Band bottom of a hexagonal array of quantum dots with space group P6₃

A particle in the infinite continuum has H = −∇²/(4π²) + V. The cell is spanned by two unit vectors 120° apart and a perpendicular one of length 0.8. With centres in fractional coordinates, V = −4 in balls of radius 0.15 centred at (7/60, 0.45, 0.95), (1/3, 53/60, 0.95), (0.45, 1/3, 0.45), (0.55, 2/3, 0.95), (2/3, 7/60, 0.45) and (53/60, 0.55, 0.45); V = −2 in balls of radius 0.07 centred at (1/3, 2/3, 0.35) and (2/3, 1/3, 0.85); and V = 0 elsewhere. Bound its least energy E₀.

Bounds are rounded outwards (lower ones down, upper ones up), and each term in a sum's upper bound is rounded up. Percentage widths come from the printed numbers.

The balls fill f = 6×(4π/3)×0.15³/(0.8×√3/2) ≈ 0.12243 and 2×(4π/3)×0.07³/(0.8×√3/2) ≈ 0.004148 of the cell. So ⟨V⟩ ≈ −0.49802, its variance is σ² ≈ 1.7275, and −4 ≤ E₀ ≤ −0.498. Wave vectors are listed in the reciprocal basis, so exp(2πi G·r) is periodic for integers G = (h, j, l), and |G|² = (4/3)[h² + hj + j² + 1.171875l²]. The ground state is periodic, and every wave but the constant has kinetic energy t = |G|² ≥ 4/3. Temple's bound fails, since 4/3 − 4 doesn't exceed ⟨V⟩. Capping all those t at 4/3 lowers H to 4/3 + V minus 4/3 times the projector on the constant. So E is a lower bound if 4/3 + V − E is positive, with harmonic mean at least 4/3. At E = −2.893 that mean is 1/(0.12243/(4/3 − 1.107) + 0.004148/(4/3 + 0.893) + 0.873422/(4/3 + 2.893)) ≈ 1.3343.

The Fourier coefficients are V(G) = Σ V f F S, where F = 3(sin x − x cos x)/x³ at x = 2π|G| × radius, and S is the mean of exp(−2πi G·r) over the centres. Let w sum |V(G)|² over a set of equivalent G, so that by Parseval the w total σ². Among the first shells, it vanishes for (0, 0, 1). Off the constant, H ≥ t − 4, so by the Schur complement any E below −8/3 with Σ w/(t − 4 − E) ≤ ⟨V⟩ − E is a lower bound. Try E = −2.705, with F and w calculated from unrounded values:

G | count | t | x | F | S | w | w/(t − 1.295) ≤
(1, 0, 0) | 6 | 4/3 | 1.09, 0.51 | 0.886, 0.974 | −0.236, −0.5 | 0.068031 | 1.7748
(1, 0, 1) | 12 | 139/48 | 1.60, 0.75 | 0.765, 0.945 | 0.126 − 0.389i, −0.701 + 0.509i | 0.2619 | 0.1637
(1, 1, 0) | 6 | 4 | 1.88, 0.88 | 0.687, 0.925 | −0.166, 1 | 0.0139 | 0.0052
(2, 0, 0) | 6 | 16/3 | 2.18, 1.02 | 0.600, 0.901 | 0.138, −0.5 | 0.00810 | 0.0021
(1, 1, 1) | 12 | 5.5625 | 2.22, 1.04 | 0.586, 0.896 | 0.160 − 0.491i, 0 | 0.2633 | 0.0617
(0, 0, 2) | 2 | 6.25 | 2.36, 1.10 | 0.544, 0.884 | 0.809 + 0.588i, −0.309 + 0.951i | 0.1446 | 0.0292
(2, 0, 1) | 12 | 331/48 | 2.47, 1.15 | 0.507, 0.873 | 0.074 − 0.227i, 0.701 − 0.509i | 0.0499 | 0.0090

The remaining 0.918, or 53% of σ², has t ≥ 91/12 and adds at most 0.1460. The total, 2.1917, is under ⟨V⟩ − E ≥ 2.2069, so E₀ ≥ −2.705, which beats −2.893.

Now keep all waves below t = Λ, and write [g] for a function's matrix in them. Schur's bound subtracts ([V²] − [V]²)/(Λ − 4 − E) from [V]. Capping the kinetic energy at Λ replaces [V] by [1/(Λ + V − E)]⁻¹ − Λ + E, since a positive g is at least [1/g]⁻¹. Either way, E is a lower bound if t plus that matrix has no eigenvalue below E.

waves | Λ | Ritz (upper) | Schur | capped | width/(⟨V⟩ − E₀) | time
1 | 4/3 | −0.49 | −3.29 | −2.90 | 568% | 6 ms
21 | 4 | −0.65 | −2.00 | −1.56 | 215% | 9 ms
47 | 6.90 | −0.77 | −1.33 | −1.15 | 90% | 20 ms
149 | 14.1 | −0.890 | −1.004 | −0.983 | 22% | 91 ms
393 | 26.9 | −0.916 | −0.949 | −0.947 | 7.3% | 0.8 s
977 | 148/3 | −0.922 | −0.935 | −0.935 | 3.1% | 11 s

So −0.935 ≤ E₀ ≤ −0.922. The table's percentages take ⟨V⟩ − E₀ as 0.42398. From 149 waves on, the width falls about as Λ^−1.6. The Ritz state has kinetic energy 0.57, and 37% and 0.21% of its weight in the two sets of balls, which fill 12% and 0.41%.

Second-order perturbation theory has Σw/t ≈ 0.0510 + 0.0904 + 0.0035 + 0.0015 + 0.0473 + 0.0231 + 0.0072, plus at most 0.1211. Its energy, in [−0.844, −0.722], is provably too high.

At other strengths:

V scaled by | ⟨V⟩ | capped, one wave | E₀ from 393 waves
−1 | 0.498 | 0.128 | [0.3084, 0.3167]
0.25 | −0.125 | −0.273 | [−0.1447, −0.1435]
1 | −0.498 | −2.893 | [−0.947, −0.916]
4 | −1.992 | −14.843 | [−9.72, −9.34]